Weighted cluster bounds for the spinless model with two repulsions on the three-leg ladder at n = 1/2

Spinless fermions move on an infinite one-dimensional lattice with sites A, B and C in each cell. Each cell's bonds, with the far end's cell offset in brackets, are of four types:
  α (legs): A–A(1), C–C(1), with t = 1, V = 3
  β (legs): B–B(1), with t = 1, V = 3
  γ (rungs): A–B, B–C, with t = 1, V = 3
  δ (farther pairs): A–B(1), B–A(1), B–C(1), C–B(1), with t = 0, V = 2.25
Coordination numbers are 5 for A and C, and 8 for B.

  H = Σ_bonds [−t T_ij + V q_i q_j],

with T_ij = c†_i c_j + h.c. and q_i = n_i − ½. There are n = 1/2 fermions per site, or 3/2 per cell, and e is the ground-state energy per site. How well do clusters of 2 to 14 sites bound e from below?

Bounds are rounded outwards (lower ones down, upper ones up). Unless stated otherwise, gaps and percentages come from the printed numbers.

Single bonds. First write H as a sum of two-site operators h.
  α, 2 per cell (1 = A, 2 = A): h = −T_12 + 3 q_1 q_2. With N = 0 to 2 fermions the lowest levels are 0.75, −1.75 and 0.75.
  β, 1 per cell (1 = B, 2 = B): the same h as α.
  γ, 2 per cell (1 = A, 2 = B): the same h as α.
  δ, 4 per cell (1 = A, 2 = B): h = 2.25 q_1 q_2. The levels are 0.5625, −0.5625 and 0.5625.
The minima add, so e ≥ [2 × (−1.75) − 1.75 + 2 × (−1.75) + 4 × (−0.5625)]/3 ≥ −3.6667.

Upper bounds come from trial states. Uncorrelated sites, filled at random, have energy 0. A Hartree–Fock state in a doubled cell (densities that differ by up to 0.90 on equivalent sites) gives e ≤ −1.1906. Matrix-product states of bond dimension 16 and 40 give e ≤ −1.1933 and −1.1939. A gap is the distance from a lower bound to −1.1939, relative to the energy 1.1939 gained over the uncorrelated sites.

Anderson's clusters. Averaging a ground state over the lattice's symmetries keeps its energy and gives equivalent terms equal means. The equivalent sites are A ~ C. So if a cluster operator h has the same total coefficient, for each type of term, as one cell of H, then 3e = ⟨h⟩, which is at least the lowest level λ of h over all sectors of particle number. Particle–hole symmetry makes a chemical potential unnecessary. A cluster's means refer to the lowest state of h, or to a mixture if there are several. Several clusters (I, II, …) may share h, and then their λ add. In equal sharing, each of them counts once for every symmetric copy that it has per cell. The table gives the lower bound on e when each total is shared equally, and when the shares are optimized. Sites are named by position, so B1 is site B of cell 1.
row | sites | shape | bonds | largest sector | equal weights | optimized | gap | seconds
(a) | A0 B0 A1; A0 B0 B1 | triangle; triangle | 1α 1γ 1δ; 1β 1γ 1δ | 3 | −1.9592 | −1.9117 | 60% | <0.1
(b) | A0 B0 A1 B1 | complete graph | 1α 1β 2γ 2δ | 6 | −1.7808 | −1.7808 | 49% | <0.1
(c) | A0 B0 C0 A1 B1 | five triangles | 1α 1β 3γ 3δ | 10 | −1.8190 | −1.7742 | 49% | <0.1
(d) | A0 B0 A1 B1 A2 | five triangles | 2α 1β 2γ 3δ | 10 | −1.4664 | −1.4476 | 21% | <0.1
(e) | A0 B0 C0 A1 B1 C1 | eight triangles | 2α 1β 4γ 4δ | 20 | −1.7739 | −1.7739 | 49% | <0.1
(f) | A0 B0 A1 B1 A2 B2 | eight triangles | 2α 2β 3γ 4δ | 20 | −1.4331 | −1.3115 | 9.9% | <0.1
(g) | A0 B0 C0 A1 B1 C1 B2 | ten triangles | 2α 2β 4γ 6δ | 35 | −1.6167 | −1.6074 | 35% | 0.1
(h) | A0 B0 A1 B1 C1 A2 B2 | ten triangles | 2α 2β 4γ 6δ | 35 | −1.4493 | −1.3058 | 9.4% | 0.1
(i) | A0 B0 C0 A1 B1 C1 A2 B2 | 13 triangles | 3α 2β 5γ 7δ | 70 | −1.4681 | −1.3018 | 9.0% | 0.3
(j) | A0 B0 A1 B1 A2 B2 A3 B3 | twelve triangles | 3α 3β 4γ 6δ | 70 | −1.3369 | −1.2686 | 6.3% | 0.1
(k) | A0 B0 C0 A1 B1 C1 A2 B2 C2 | 16 triangles | 4α 2β 6γ 8δ | 126 | −1.3611 | −1.2952 | 8.5% | 0.1
(l) | A0 B0 C0 A1 B1 C1 A2 B2 C2 B3 | 18 triangles | 4α 3β 6γ 10δ | 252 | −1.3619 | −1.2790 | 7.1% | 0.5
(m) | A0 B0 C0 A1 B1 C1 A2 B2 C2 A3 B3 C3 | 24 triangles | 6α 3β 8γ 12δ | 924 | −1.3126 | −1.2535 | 5.0% | 1
(n) | A0 B0 C0 A1 B1 C1 A2 B2 C2 A3 B3 C3 A4 B4 | 29 triangles | 7α 4β 9γ 15δ | 3432 | −1.2888 | −1.2208 | 2.3% | 25
With equal weights (c), (e), (g), (h), (i), (k) and (l) each lose to some smaller cluster. Optimized, (j) with 8 sites beats every equal-weight row. At equal size, optimized (j) beats (i) despite having fewer bonds.

Number the sites as listed, from 1. Row (a) has bonds α 13, γ 12, δ 23 in I and β 23, γ 12, δ 13 in II. Its optimized weights round to
  h on I = −2 T_13 − 1.63 T_12 + 6 q_1 q_3 + 2.75 q_1 q_2 + 5.03 q_2 q_3.
  h on II = −T_23 − 0.37 T_12 + 3 q_2 q_3 + 3.25 q_1 q_2 + 3.97 q_1 q_3.
With 0, 1, 2, … fermions the lowest levels are about 3.44, −3.894, −3.894, 3.44 on I; 2.55, −1.841, −1.841, 2.55 on II. The proved minima give e ≥ [−3.8938 − 1.8414]/3 ≥ −1.9118. Keeping more decimals of the minima gives −1.9117.

Row (d) has bonds α 13 35, β 24, γ 12 34, δ 14 23 45. Its optimized weights round to
  h = −0.87 T_13 − 1.13 T_35 − T_24 − 0.92 T_12 − 1.08 T_34 + 4.62 q_1 q_3 + 1.38 q_3 q_5 + 3 q_2 q_4 + 2.42 q_1 q_2 + 3.58 q_3 q_4 + 2.77 q_1 q_4 + 4.6 q_2 q_3 + 1.63 q_4 q_5.
The levels are about 6.00, −2.13, −4.343, −4.343, −2.13, 6.00. The proved minimum gives e ≥ −4.3428/3 = −1.4476.

Row (f) has bonds α 13 35, β 24 46, γ 12 34 56, δ 14 23 36 45. Its optimized weights round to
  h = −2(T_13 + T_35)/2 − (T_24 + T_46)/2 − 0.95(T_12 + T_56)/2 − 1.05 T_34 + 6(q_1 q_3 + q_3 q_5)/2 + 3(q_2 q_4 + q_4 q_6)/2 + 2.24(q_1 q_2 + q_5 q_6)/2 + 3.76 q_3 q_4 + 3.35(q_1 q_4 + q_4 q_5)/2 + 5.65(q_2 q_3 + q_3 q_6)/2.
The levels are about 6.00, −2.42, −3.934, −3.935, −3.934, −2.42, 6.00. The proved minimum gives e ≥ −3.9347/3 ≥ −1.3116. A separate certificate, not shown, has less rounded coefficients, and its own minimum over all particle numbers gives −1.3115.

Row (j) has bonds α 13 35 57, β 24 46 68, γ 12 34 56 78, δ 14 23 36 45 58 67. In its certificate, h is the sum over rows of the coefficient times the average of the operators.
operators | equal share | mean at equal shares (uncertified) | optimized coefficient, rounded
T_ij on α bonds, total −2:
  T_13, T_57 | 2/3 | 0.58 | −1.24
  T_35 | 1/3 | 0.62 | −0.76
T_ij on β bonds, total −1:
  T_24, T_68 | 2/3 | 0.20 | −0.73
  T_46 | 1/3 | 0.78 | −0.27
T_ij on γ bonds, total −2:
  T_12, T_78 | 1/2 | 0.69 | −0.69
  T_34, T_56 | 1/2 | 0.19 | −1.31
q_i q_j on α bonds, total 6:
  q_1 q_3, q_5 q_7 | 2/3 | −0.11 | 1.98
  q_3 q_5 | 1/3 | −0.14 | 4.02
q_i q_j on β bonds, total 3:
  q_2 q_4, q_6 q_8 | 2/3 | −0.07 | 0.49
  q_4 q_6 | 1/3 | −0.19 | 2.51
q_i q_j on γ bonds, total 6:
  q_1 q_2, q_7 q_8 | 1/2 | −0.13 | 0.35
  q_3 q_4, q_5 q_6 | 1/2 | −0.01 | 5.65
q_i q_j on δ bonds, total 9:
  q_1 q_4, q_6 q_7 | 1/3 | −0.03 | 0.88
  q_2 q_3, q_5 q_8 | 1/3 | −0.0009 | 2.04
  q_3 q_6, q_4 q_5 | 1/3 | −0.01 | 6.08
The levels are about 6.00, −0.97, −3.21, −3.74, −3.807, −3.74, −3.21, −0.97, 6.00. The proved minimum gives e ≥ −3.8067/3 = −1.2689. A separate certificate with less rounded coefficients gives −1.2686. Equal weights let ⟨T_46⟩ exceed ⟨T_24⟩ by 0.58, and the optimum brings both to about 0.49.

Reweighting (j) gains 0.0683, or 48% of its gap at equal weights. By the unrounded bounds of separate runs, reweighting only q_i q_j gives 89% of that gain and only T_ij gives 71%.

The gap 0.0747 of (j) splits among the terms of H by the difference of their uncertified means:
term | coefficient per site | mean in the bound | in the best trial state | part of the gap
T_ij on α bonds | −2/3 | 0.5361 | 0.3936 | 0.095
T_ij on β bonds | −1/3 | 0.4928 | 0.3168 | 0.059
T_ij on γ bonds | −2/3 | 0.0834 | 0.0021 | 0.054
q_i q_j on α bonds | 2 | −0.1840 | −0.2087 | −0.049
q_i q_j on β bonds | 1 | −0.1877 | −0.2231 | −0.035
q_i q_j on γ bonds | 2 | 0.0929 | 0.1814 | 0.177
q_i q_j on δ bonds | 3 | −0.1070 | −0.1823 | −0.226

Result: −1.2208 ≤ e ≤ −1.1939, a gap of 2.3%. The lower bound comes from row (n), by a separate certificate that is not shown.